Three protons and five neutrons in the 0h11/2 shell with a Gaussian force: bounds on the lowest I = 3, T = 1 level

Three protons and five neutrons occupy one j = 11/2 orbit, a finite basis of 24 states. In MeV,
H = −2 n₀ − 1.93 n₁ − 1.82 n₂ − 1.67 n₃ − 1.52 n₄ − 1.38 n₅ − 1.26 n₆ − 1.19 n₇ − 1.16 n₈ − 1.2 n₉ − 1.34 n₁₀ − 1.73 n₁₁,
where n_J counts the pairs of angular momentum J = 0, …, 11 (isospin 1 for even J, 0 for odd). The pair energies come, scaled and rounded, from an attraction ∝ exp(−r²/μ²) that is the same in all partial waves, with μ = 2 in units of the oscillator length. Bound E, the lowest of the 225 levels with total spin I = 3 and isospin T = 1.

Bounds are rounded outwards (lower ones down, upper ones up), and the certificate's collected terms down. Gaps and percentages come from the printed numbers.

⟨H⟩ depends only on the mean n_J ≥ 0, so minimizing it under any conditions that every state obeys bounds E from below. There are 8·7/2 = 28 pairs, so E ≥ 28·(−2) = −56. Written as a sum over pairs, T² fixes Y = n₀ + n₂ + n₄ + n₆ + n₈ + n₁₀ at T(T + 1)/2 + 3·8·6/8 = 19. Likewise I² fixes X = 2 n₁ + 6 n₂ + 12 n₃ + 20 n₄ + 30 n₅ + 42 n₆ + 56 n₇ + 72 n₈ + 90 n₉ + 110 n₁₀ + 132 n₁₁ at I(I + 1) + 8·6·j(j + 1) = 12 + 1716 = 1728. These sum rules give −50.33, at n₀ = 155/11, n₁₀ = 54/11 and n₁₁ = 9.

The square of the rank-k multipole operator (k = 2, …, 11) can't be negative. Recoupled into pairs, it is G_k = 8 + 2 Σ R_k(J) n_J ≥ 0, with R_k(J) = −12(−1)^J{11/2 11/2 J; 11/2 11/2 k} (a 6j symbol). The isovector one (k ≥ 1) is G′_k = 24 + 2 (Σ_(J even) − 3 Σ_(J odd)) R_k(J) n_J ≥ 0. The SO(5) quasi-spin Casimir gives n₀ = [(8 − v)(22 − v)/4 + t(t + 1) − 2]/12 at seniority v and reduced isospin t. State counting allows (v, t) = (2, 0), (4, 2), (4, 1), (6, 2) and (6, 1), with n₀ = 7/3, 11/6, 3/2, 1 and 2/3, and two more, down to 0, so n₀ ≤ 7/3.

Of these 22 inequalities the minimum violates twelve. Each step imposes the violated one that raises the bound most. Only the closest runners-up are named, and bounds come from the unrounded minima.
1. G₃ = 8 − (6006 n₀ + 4998 n₁ + 3198 n₂ + 1006 n₃ − 1058 n₄ − 2450 n₅ − 2730 n₆ − 1722 n₇ + 294 n₈ + 2358 n₉ + 2574 n₁₀ − 2178 n₁₁)/3003 is −17.9 there. Imposing G₃ ≥ 0 gives E ≥ −47.37, at n₂ ≈ 11.88, n₄ ≈ 3.49, n₁₀ ≈ 3.63 and n₁₁ = 9. In its place, G₁₁ (which was −20) would give −47.45, G′₃ (which was −28) would give −48.43 and n₀ ≤ 7/3 would give −48.54.
2. G′₁ = 24 − (286 n₀ − 834 n₁ + 262 n₂ − 714 n₃ + 206 n₄ − 498 n₅ + 118 n₆ − 186 n₇ − 2 n₈ + 222 n₉ − 154 n₁₀ + 726 n₁₁)/143 is −44.6 there. Imposing G′₁ ≥ 0 gives E ≥ −45.03, at n₁ ≈ 3.07, n₂ ≈ 3.98, n₄ ≈ 8.19, n₁₀ ≈ 6.82 and n₁₁ ≈ 5.93. In its place, G₁₁ (which was −7.6) would give −46.00, G′₃ (which was −10) would give −46.56 and G₈ (which was −1.5) would give −47.36.
3. G′₂ = 24 + (10010 n₀ − 27510 n₁ + 7562 n₂ − 15990 n₃ + 2690 n₄ + 210 n₅ − 2590 n₆ + 13314 n₇ − 5110 n₈ + 12090 n₉ − 550 n₁₀ − 18150 n₁₁)/5005 is −4.7 there. Imposing G′₂ ≥ 0 gives E ≥ −44.95, at n₁ ≈ 1.50, n₂ ≈ 5.19, n₃ ≈ 1.69, n₄ ≈ 6.80, n₁₀ ≈ 7.01 and n₁₁ ≈ 5.80. In its place, G′₄ (which was −7.2) would give −44.98.
Now all 22 hold. For a certificate, subtract the conditions with rounded multipliers, collect terms, and give all 28 pairs the lowest coefficient:
H ≥ H − 0.179 G₃ − 0.0586 G′₁ − 0.0182 G′₂ − 0.313 (Y − 19) − 0.0029 (X − 1728)
≥ 7.6830 − 1.8742 n₀ − 1.8797 n₁ − 1.8800 n₂ − 1.8793 n₃ − 1.8795 n₄ − 1.8179 n₅ − 1.7998 n₆ − 1.5797 n₇ − 1.6466 n₈ − 1.2735 n₉ − 1.8797 n₁₀ − 1.8792 n₁₁
≥ 7.6830 − 28·1.8800 ≥ −44.96. The unrounded certificate, which isn't printed, proves the stronger −44.95.
Leaving out one group at a time, the linear program falls to −46.50 without the odd-rank G_k and to −45.97 without the G′_k, and can spare seniority or the even-rank G_k.

Trial states in this sector bound E from above. One of greatest G₂, with n_J ≈ 0.68, 0.83, 4.03, 1.40, 3.83, 1.18, 2.77, 0.53, 1.40, 0.81, 6.29, 4.25, gives E ≤ −42.57. The best I = 3, T = 1 vector in 7,792 determinants (0.7 s), with n_J ≈ 0.69, 0.84, 4.04, 1.38, 3.79, 1.17, 2.75, 0.55, 1.44, 0.81, 6.28, 4.25, gives E ≤ −42.58. The best vector's excess of 2.38 MeV over −44.96 comes from the certificate's terms (multiplier times value in the unrounded state), led by 0.6065·0.812 for n₉ (21%), 0.0586·8.02 for G′₁ (20%), 0.179·2.47 for G₃ (19%), 0.2334·1.44 for n₈ (14%) and 0.0802·2.75 for n₆ (9%).

For O of the form a†a†a† (T1) or a†a†a (T2), the three-body terms of O†O + OO† ≥ 0 cancel, which leaves 61 matrix conditions on the n_J, of size ≤ 12. Step 3 violates 23, above all T2 at rank 17/2 and isospin 1/2. That one implies 52 n₀ − 13 n₁ − 9 n₂ + 44 n₃ − 23 n₄ + 56 n₅ + 21 n₆ + 10 n₇ + 22 n₈ + 15 n₉ − 6 n₁₀ + 7 n₁₁ ≥ 0, where step 3 has −150, and this cut alone gives −44.92. With all 61, a minimum (uncertified) has n_J ≈ 1.25, 0.93, 3.98, 1.38, 4.13, 1.12, 2.65, 0.00, 0.52, 0.63, 6.47, 4.94.
conditions | E ≥ | gap | time
sum rules | −50.33 | 199% | <1 ms
linear program | −44.95 | 61% | 4 ms
+ T1 | −44.95 | 61% | 50 ms
+ T2 | −43.58 | 26% | 0.1 s
Gaps to the upper bound are shares of the 3.90 MeV of binding below −38.68, the mean energy of all T = 1 states. So −43.58 ≤ E ≤ −42.58 MeV, with the lower bound from the T2 row, whose own certificate isn't printed.

Nearby spins have these numbers of levels, two lower bounds and upper bound.
I | levels | linear program | + T1, T2 | E ≤
0 | 26 | −44.98 | −43.63 | −40.95
1 | 107 | −44.98 | −43.63 | −42.67
2 | 154 | −44.97 | −43.61 | −42.64
3 | 225 | −44.95 | −43.58 | −42.58
4 | 260 | −44.93 | −43.55 | −42.51
5 | 314 | −44.90 | −43.50 | −42.41
6 | 331 | −44.86 | −43.45 | −42.31
7 | 364 | −44.82 | −43.38 | −42.19
The lowest T = 1 level lies at or below −42.67. Run on all 32 possible spins, listed or not, the linear program leaves I ≤ 25 for it, the least bound among the rest being −42.59 at I = 26. Adding T1 and T2 leaves I ≤ 13, the least bound among the rest being −42.61 at I = 14.